An electron in a nanocrystal of tetrahedral symmetry with 22 facets

In nm, the crystal is cut out by x ≤ 2, x + y ≤ 3 and x + y + z ≤ 4, with their images under permutations of x, y and z and changes of two signs. Bound the lowest eigenvalue λ of the continuum −∇² with hard walls, and the confinement energy 38.1λ/m meV for an effective mass of m = 0.04 electron masses.

Bounds are rounded outwards (lower ones down, upper ones up). Gaps, percentages and energies in meV come from the printed bounds.

facet | copies | corners | area | distance from (0, 0, 0) | copies×area/distance
x = 2 | 6 | (2, −1, −1), (2, 1, −1), (2, 1, 1), (2, −1, 1) | 4 | 2 | 12
x + y = 3 | 12 | (2, 1, −1), (3/2, 3/2, −3/2), (1, 2, −1), (1, 2, 1), (2, 1, 1) | 9√2/4 | 3√2/2 | 18
x + y + z = 4 | 4 | (2, 1, 1), (1, 2, 1), (1, 1, 2) | √3/2 | 4√3/3 | 3/2

The volume is 16 + 27 + 8/3 = 137/3, and a ball of that volume has a lower level (Faber–Krahn), so λ ≥ 2.007. A trial state that is constant on scaled copies of the surface gives λ ≤ π²Σ(area/distance)/(3×volume) ≈ π²×31.500/(3×45.667), at most 2.270.

The section at height z or −z has the area S = 14 for 0 ≤ z ≤ 1, 23 − 8z − z² for 1 ≤ z ≤ 3/2 and 32 − 20z + 3z² for 3/2 ≤ z ≤ 2. By Faber–Krahn in the plane it costs at least V = (2.4048255…)²π/S, so the lowest level of −f″ + Vf is a lower bound. With each slab's least V, integrate −f″ + Vf = 1.95f downwards from f(2) = 0:

down to z | largest S | V ≥ | −f′/f
1.9 | 4.830 | 3.76 | 10.1
1.8 | 5.720 | 3.17 | 5.09
1.7 | 6.670 | 2.72 | 3.43
1.6 | 7.680 | 2.36 | 2.58
1.5 | 8.750 | 2.07 | 2.06
1.4 | 9.840 | 1.84 | 1.70
1.3 | 10.91 | 1.66 | 1.43
1.2 | 11.96 | 1.51 | 1.21
1.1 | 12.99 | 1.39 | 1.03
1 | 14.00 | 1.29 | 0.874
0.9 | 14.00 | 1.29 | 0.742
0.8 | 14.00 | 1.29 | 0.629
0.7 | 14.00 | 1.29 | 0.530
0.6 | 14.00 | 1.29 | 0.440
0.5 | 14.00 | 1.29 | 0.358
0.4 | 14.00 | 1.29 | 0.282
0.3 | 14.00 | 1.29 | 0.210
0.2 | 14.00 | 1.29 | 0.141
0.1 | 14.00 | 1.29 | 0.074
0 | 14.00 | 1.29 | 0.0076

With no node and f still growing at the middle, λ ≥ 1.95. Among states even under x ↔ y and x ↔ −y, Liu's Crouzeix–Raviart bound (11832 faces) puts the first two levels above 1.92 and 3.64. Given the second, Lehmann–Goerisch turns each Ritz upper bound into a lower one, here with polynomials on 76 tetrahedra:

degree | functions | lower | upper | gap/upper | time
2 | 96 | 2.00 | 2.12 | 5.7% | 20 ms
3 | 331 | 2.0663 | 2.0700 | 0.18% | 50 ms
4 | 792 | 2.06802 | 2.06891 | 0.043% | 0.1 s
6 | 2696 | 2.06850 | 2.06864 | 0.0068% | 0.7 s

With 2.06850 ≤ λ ≤ 2.06864, the energy is 1970.24 to 1970.38 meV, of which Faber–Krahn proves 97% and the slices 94%. The lowest level that is odd under x ↔ y lies in [4.2108, 4.2157], by the same method, so it is 2040.4 to 2045.3 meV higher.